Relaxation rate of a facilitated spin chain with additive rates

In equilibrium the sites of an infinite chain independently hold 0 or 1, with probabilities 1/4 and 3/4. Site i is redrawn at a rate equal to the number of the sets {i + 1, i + 2} and {i + 1, i + 3} that hold only 1's. Bound the generator's gap Δ.

All bounds are rounded outwards (lower ones down, upper ones up). The percentage width comes from the printed bounds.

Minus the generator is H = Σhᵢ, where hᵢ = g(1 − average over site i), and the rate g depends on the context, which is written with a dot for that site. A site with 111 on its right is always mobile, so that string can spread to free any site, and only constants are invariant.

On 2 free sites (in parentheses) between fixed ones, the nonzero blocks of H are
(00,01,10,11)101: [[3,−3,0,0], [−1,4,0,−3], [0,0,3,−3], [0,−1,−1,2]]/4, eigenvalues 0, 1/2, 1, 3/2
(00,01,10,11)110: [[3,−3,0,0], [−1,7,0,−6], [0,0,3,−3], [0,−2,−1,3]]/4, characteristic polynomial x(x − 1)(2x² − 6x + 3), eigenvalues 0, (3 − √3)/2, 1, (3 + √3)/2
(00,01,10,11)111: [[3,−3,0,0], [−1,4,0,−3], [0,0,3,−3], [0,−1,−1,2]]/2, eigenvalues 0, 1, 2, 3
(01,11)010 (and 2 more with this spectrum): [[3,−3], [−1,1]]/4, eigenvalues 0, 1

On 3 free sites, the slowest blocks of H are
(000,001,010,011,100,101,110,111)101: [[3,−3,0,0,0,0,0,0], [−1,4,0,−3,0,0,0,0], [0,0,6,−3,0,0,−3,0], [0,−1,−1,8,0,0,0,−6], [0,0,0,0,3,−3,0,0], [0,0,0,0,−1,4,0,−3], [0,0,−1,0,0,0,4,−3], [0,0,0,−2,0,−1,−1,4]]/4, characteristic polynomial x(2x − 1)(x − 1)(2x − 3)(8x² − 16x + 5)(8x² − 32x + 27), eigenvalues 0, (4 − √6)/4, 1/2, 1, (8 − √10)/4, …
(000,001,010,011,100,101,110,111)110: [[3,−3,0,0,0,0,0,0], [−1,7,0,−6,0,0,0,0], [0,0,6,−3,0,0,−3,0], [0,−2,−1,9,0,0,0,−6], [0,0,0,0,3,−3,0,0], [0,0,0,0,−1,7,0,−6], [0,0,−1,0,0,0,4,−3], [0,0,0,−2,0,−2,−1,5]]/4, characteristic polynomial x(x − 1)(2x² − 6x + 3)(32x⁴ − 224x³ + 520x² − 472x + 135), eigenvalues 0, 0.531, (3 − √3)/2, 1, 1.32, …
(001,011,101,111)010 (and 1 more with this spectrum): [[3,−3,0,0], [−1,4,0,−3], [0,0,3,−3], [0,−1,−1,2]]/4, eigenvalues 0, 1/2, 1, 3/2

A short certificate, checked exactly, is M = 0.1{h₁,h₂} + 0.16{h₂,h₃} + 0.48{h₃,h₄} + 0.26{h₄,h₅} + 0.3{h₁,h₃} + 0.4{h₂,h₄} + 0.3{h₃,h₅} + 0.53{h₁,h₄} + 0.47{h₂,h₅} + {h₁,h₅} + ΣᵢΣ_P aᵢ(P) g(P) Pᵢ ≥ 0, where h = Σg(P) P, with one projector P for each context:
context | g | a₁, a₂, a₃, a₄, a₅ | g − Σa
·101 | 1 | 0.35, 0.06, 0.05, 0.25, 0.2 | 0.09
·110 | 1 | 0.05, 0.15, 0.24, 0.33, 0.14 | 0.09
·111 | 2 | 0.15, 0.34, 0.45, 0.7, 0.27 | 0.09
The anticommutators have total weight 1 at each distance up to 4, as in H², and farther terms commute and have products ≥ 0. So the translates of M add up to at most H² − 0.09H, and Δ ≥ 0.09.

Upper bounds. A test function Σₓe^(ikx)uₓ gives Δ ≤ f/S, its Dirichlet form over its variance, per site. Below, [w] is 1 where the string w occurs and 0 elsewhere. For u = [000000] at k = 0, f sums probability × rate × |change|² over one direction of each move that contributes: 00000(1→0)101 27/262144 × 1/4 × 1; 00000(1→0)110 27/262144 × 1/4 × 1; 00000(1→0)111 81/262144 × 1/2 × 1. S is the Fourier sum of the covariances at all distances, and both come from unrounded values. The best few distinct bounds from each length of string, with k the best multiple of π/2 or π/3 for each u:
u | mean | covariance at distance 0, 1, … | k | S | f | Δ ≤
[0] | 1/4 | 3/16 | 0 | 3/16 | 27/128 | 9/8
[00] | 1/16 | 15/256, 3/256 | 0 | 21/256 | 27/512 | 9/14
[10] | 3/16 | 39/256, −9/256 | π | 57/256 | 81/512 | 27/38
[000] | 1/64 | 63/4096, 15/4096, 3/4096 | 0 | 99/4096 | 27/2048 | 6/11
[100] | 3/64 | 183/4096, −9/4096, −9/4096 | π/2 | 201/4096 | 81/2048 | 54/67
[0000] | 1/256 | 255/65536, 63/65536, 15/65536, 3/65536 | 0 | 417/65536 | 27/8192 | 72/139
[00000] | 1/1024 | 0.000976, 0.000243, 0.0000601, 0.0000143, … | 0 | 1695/1048576 | 27/32768 | 288/565
[000000] | 1/4096 | 0.000244, 0.0000610, 0.0000152, 3.76×10⁻⁶, … | 0 | 6813/16777216 | 27/131072 | 384/757
Optimizing u on 2, 3, 7, 9 sites (2, 4, 64, 256 parameters, 0.3 s) gives Δ ≤ 0.637, 0.490, 0.331, 0.304.

Lower bounds. Let εₘ be the least nonzero level of m consecutive terms with the worst fixed boundary. Terms more than 3 apart commute, so their products are ≥ 0, and ‖h‖ ≤ 2. Squaring the block and adding its translates, as Knabe did, then gives Δ ≥ (mεₘ − 3² × 2)/(m − 3), which no length below makes positive. More flexibly, a semidefinite program makes Σᵢⱼhᵢhⱼ/(m − |i − j|) − γΣhᵢ/m + Y⊗1 − 1⊗Y ≥ 0 on the block, where Y acts on the excited states of m − 1 terms, within each class of strings that they connect. Over all translates Y cancels and only distant products are missing, so H² ≥ γH and Δ ≥ γ.
m | largest matrix | εₘ ≥ | that boundary | unknowns in Y | γ | seconds
4 | 16 | 0.3555 | …101 | 105 | 0.126 | 0.09
5 | 32 | 0.3351 | …101 | 468 | 0.203 | 0.3
6 | 64 | 0.3191 | …101 | 1977 | 0.223 | 3
7 | 128 | 0.3067 | …101 | 8130 | 0.233 | 85
8 | 256 | 0.2971 | …101 | – | not run | 0.1

What mattered at m = 6. Each version of that inequality is limited by a worst block state (uncertified), whose products at distance 0, 1, … add up to about the best γ, in units of its energy. With Y = 0 it has 14, 28, 24, 14, 13, 7% of its energy on successive terms, whereas Y forces equal shares.
version | % of its energy in the leading contexts | products by distance | γ
Y = 0 | ·111: 75, ·101: 15, ·110: 10 | 1.7520, −1.3163, −0.0673, −0.3731, 0.0190, 0.0011 | 0.0152
no products beyond distance 3 | ·111: 65, ·101: 20, ·110: 15 | 1.654, −1.113, −0.052, −0.333 | 0.155
full | ·111: 66, ·101: 18, ·110: 16 | 1.659, −1.145, −0.051, −0.264, 0.021, 0.004 | 0.223

So 0.233 ≤ Δ ≤ 0.304, a width of 23% of the upper bound.